Anticommutation bounds for Ising bonds with mixed axes in a field on a singly bridged pair of tetrahedra

With Pauli matrices X, Y, Z on 8 sites, H is the sum of
−XᵢXⱼ on i–j = 1–4, 4–5, 5–6, 5–7
−ZᵢZⱼ on i–j = 2–4, 3–4, 6–7, 6–8, 7–8
−3YᵢYⱼ on i–j = 1–2, 1–3, 2–3, 5–8
−2Zᵢ on every site
Bound its lowest eigenvalue E₀.

Bounds, including those on the stars' eigenvalues, are rounded outwards (lower ones down, upper ones up). Percentages come from the printed bounds.

The 21 terms alone give E₀ ≥ −9×1 − 4×3 − 8×2 = −37. If strings P anticommute in pairs, (Σ cP)² = Σ c². Split H into such groups, and add up their minima:
  −X₁X₄ − 3Y₁Y₂ − 2Z₁ ≥ −√14
  −X₄X₅ − 3Y₅Y₈ − 2Z₅ ≥ −√14
  −X₅X₆ − 2Z₆ ≥ −√5
  −X₅X₇ − 2Z₇ ≥ −√5
  −3Y₁Y₃ − 2Z₃ ≥ −√13
  −3Y₂Y₃ − 2Z₂ ≥ −√13
  the 7 terms left, one by one, ≥ −9
So E₀ ≥ −2×√14 − 2×√5 − 5×1 − 2×√13 − 2×2 ≥ −28.167.

Halving some terms between two groups does better:
  −0.5X₁X₄ − Z₂Z₄ − 1.5Y₁Y₂ ≥ −√3.5
  −0.5X₁X₄ − 3Y₁Y₃ − 2Z₁ ≥ −√13.25
  −0.5X₄X₅ − 1.5Y₅Y₈ − 2Z₅ ≥ −√6.5
  −0.5X₄X₅ − 2Z₄ ≥ −√4.25
  −0.5X₅X₆ − Z₆Z₈ ≥ −√1.25
  −0.5X₅X₆ − 2Z₆ ≥ −√4.25
  −0.5X₅X₇ − Z₆Z₇ ≥ −√1.25
  −0.5X₅X₇ − 2Z₇ ≥ −√4.25
  −Z₃Z₄ − 1.5Y₂Y₃ ≥ −√3.25
  −Z₇Z₈ ≥ −1
  −1.5Y₁Y₂ − 2Z₂ ≥ −2.5
  −1.5Y₂Y₃ − 2Z₃ ≥ −2.5
  −1.5Y₅Y₈ − 2Z₈ ≥ −2.5
So E₀ ≥ −√3.5 − √13.25 − √6.5 − 3×√4.25 − 2×√1.25 − √3.25 − 1 − 3×2.5 ≥ −26.784.

Or split H into stars, each with the field on a site and half of each of its bonds. Their lowest eigenvalues are at least −3.641 for {1}, −3.906 for {2,3}, −3.163 for {4}, −2.916 for {5}, −3.042 for {6,7} and −3.355 for {8}, so E₀ ≥ −26.971.

From above, take a stabilizer state with Z₄ = Z₅ = Z₆ = Z₇ = Z₈ = Y₁Y₂ = Y₁Y₃ = +1. Then Z₆Z₇ = Z₆·Z₇ = +1, Z₆Z₈ = Z₆·Z₈ = +1, Z₇Z₈ = Z₇·Z₈ = +1 and Y₂Y₃ = Y₁Y₂·Y₁Y₃ = +1. The other 10 terms average 0, as each anticommutes with one of these (X₁X₄ with Z₄, X₄X₅ with Z₄, X₅X₆ with Z₅, X₅X₇ with Z₅, Z₂Z₄ with Y₁Y₂, Z₃Z₄ with Y₁Y₃, Y₅Y₈ with Z₅, Z₁ with Y₁Y₂, …). So E₀ ≤ −3×3 − 5×2 − 3×1 = −22.

Diagonalization certifies −25.38228 ≤ E₀ ≤ −25.38227. Relative to that upper bound, the groups are 5.5% off, the stars 6.3% and the stabilizer state 13%. A moment bound minimizes ⟨H⟩ requiring only ⟨O†O⟩ ≥ 0, for O in the span of 1 and:
  the 24 single Paulis (57 moments after symmetry): E₀ ≥ −26.707, 5.2% off
  the 21 terms, knowing only which anticommute (Lovász): E₀ ≥ −26.218, 3.3% off
  the terms, with their true products (97 moments): E₀ ≥ −25.715, 1.3% off
  + all strings on a site or bond (640 moments, 0.4 s): E₀ ≥ −25.3824, <0.001% off
  + products of touching terms (744 moments, 0.6 s): E₀ ≥ −25.3823, <0.001% off
  + products of any two terms (1472 moments, 6 s): E₀ ≥ −25.3823, <0.001% off

Uncertified means of each type of term:
term | Lovász | last relaxation | a ground state
XX | 0.230 | 0.149 | 0.149
ZZ | 0.799 | 0.792 | 0.792
YY | 0.666 | 0.650 | 0.650
Z | 0.832 | 0.814 | 0.814